Certifying the spin gap of a pentagonal bipyramid in the Hubbard model

The seven sites have one orbital each, and the 15 bonds are 1–2–3–4–5–6, 1–5, 1–6, 1–7, 2–6, 2–7, 3–6, 3–7, 4–6, 4–7 and 5–7. The Hamiltonian is H = −t Σ hᵢⱼ + U Σ nᵢ↑nᵢ↓, where hᵢⱼ = Σσ (c†ᵢσ cⱼσ + h.c.) hops along a bond. Here t = 1 and U = 4, so energies are in units of t.

For six electrons in this finite lattice model, E(S) is the lowest energy with total spin S. Which spin lies lowest, and by how much?

Bounds are rounded outwards (lower ones down, upper ones up). Gaps and ratios come from the rounded numbers.

The one-electron levels are −4.317, −0.618 (twice), 0, 1.618 (twice) and 2.317, so six free electrons close a shell below a gap of 0.618.

S | multiplets | free electrons | E(S) ≤ (numerical eigenvector)
0 | 490 | −11.11 | −7.375
1 | 588 | −10.49 | −7.264
2 | 140 | −8.25 | −5.987
3 | 7 | −2.32 | −2.316

The trial states suggest Δ = E(1) − E(0) ≈ 0.111, but a positive lower bound on Δ needs a lower bound on E(1) above −7.375. We minimize ⟨H⟩ over moments for which ⟨A†B⟩ is a positive semidefinite matrix, and verify the dual solution in interval arithmetic. The sector enters as ⟨A†Z⟩ = 0 for Z = Σnᵢ − 6 and the total Sᶻ − S and S⁺, which annihilate a multiplet's top state. Moments are averaged over the 20 permutations of the sites that preserve H. Rung 0 draws A and B from 1, cᵢσ, nᵢ, nᵢ↑nᵢ↓, cᵢ↑cᵢ↓ and the spins Sᵢ, and each later rung adds a family, all together with adjoints, spin-rotated images and i ↔ j.

rung | added | moments | seconds | E(0) ≥ | E(1) ≥ | Δ ≥ | Δ ≤
0 | – | 29 and 49 | 0.1 | −10.946 | −10.488 | −3.113 | 3.682
1 | nᵢ↓cᵢ↑ on the 7 sites | 38 and 67 | 0.1 | −8.543 | −8.179 | −0.804 | 1.279
2 | Sᶻᵢcⱼ↑ + S⁻ᵢcⱼ↓ on the 15 bonds | 85 and 168 | 0.2 | −7.860 | −7.691 | −0.316 | 0.596
3 | Sᶻᵢcₖ↑ + S⁻ᵢcₖ↓ on the 6 pairs i, k two bonds apart | 111 and 233 | 0.3 | −7.609 | −7.484 | −0.109 | 0.345
4 | c†ᵢσ cⱼσ′ and cᵢσ cⱼσ′ on the 15 bonds | 147 and 315 | 0.6 | −7.609 | −7.466 | −0.091 | 0.345
5 | nᵢcⱼ↑ on the 15 bonds | 207 and 447 | 1.2 | −7.599 | −7.442 | −0.067 | 0.335
6 | c†ⱼ↓cᵢ↑cᵢ↓ on the 15 bonds | 287 and 616 | 1.9 | −7.576 | −7.414 | −0.039 | 0.312

No rung proves Δ > 0: the last leaves 0.150 between the bounds on E(1), which is 1.4 times the expected gap. Here the sectors are small enough for verified Cholesky factorizations of H − E. With the numerical eigenvectors they give −7.3752 ≤ E(0) ≤ −7.3751 and −7.2641 ≤ E(1) ≤ −7.2640, so 0.1110 ≤ Δ ≤ 0.1112. They also give E(S) ≥ −5.9871 for every remaining spin, so the ground state is a singlet. The differences of each rung's two lower bounds, 0.364, 0.169, 0.125, 0.143, 0.157 and 0.162 from rung 1 on, are only estimates. At rung 6, a rotation-invariant mixture with only ⟨S²⟩ ≥ 2 has 287 moments and gives E(1) ≥ −7.508, a loss of 0.094. Keeping Sᶻ = 1 but dropping the condition on S⁺ gives −7.418, a loss of 0.004.

Some uncertified moments at rung 6, beside the symmetry-averaged trial states', are:

moment | S = 0, optimum | S = 0, trial | S = 1, optimum | S = 1, trial
⟨Sᶻ₁⟩ | 0.000 | 0.000 | 0.095 | 0.094
⟨Sᶻ₆⟩ | 0.000 | 0.000 | 0.263 | 0.264
⟨h₁₂⟩ | 0.759 | 0.753 | 0.753 | 0.751
⟨h₁₆⟩ | 0.564 | 0.561 | 0.562 | 0.564
electrons per orbital at −0.618 | 1.385 | 1.379 | 1.372 | 1.376
electrons per orbital at 0.000 | 0.992 | 1.000 | 1.002 | 1.000
electrons per orbital at 1.618 | 0.136 | 0.141 | 0.146 | 0.148
electrons per orbital at 2.317 | 0.050 | 0.051 | 0.047 | 0.038

For other values of U the first rungs give these lower bounds on Δ.

U | E(0) ≤ | E(1) ≤ | difference | rung 1 | rung 2 | rung 3 | rung 4 | rung 5 | rung 6
−8 | −27.987 | −22.880 | 5.107 | 3.606 | 3.763 | 4.066 | 4.106 | 4.251 | 4.486
−2 | −14.361 | −12.996 | 1.365 | 0.936 | 0.967 | 1.141 | 1.196 | 1.232 | 1.289
1 | −9.716 | −9.454 | 0.262 | 0.115 | 0.172 | 0.228 | 0.236 | 0.242 | 0.249
2 | −8.620 | −8.579 | 0.041 | −0.408 | −0.194 | −0.056 | −0.043 | −0.029 | −0.013
8 | −5.979 | −5.799 | 0.180 | −1.092 | −0.375 | −0.169 | −0.143 | −0.098 | −0.066
16 | −4.821 | −4.662 | 0.159 | −1.147 | −0.421 | −0.245 | −0.201 | −0.133 | −0.099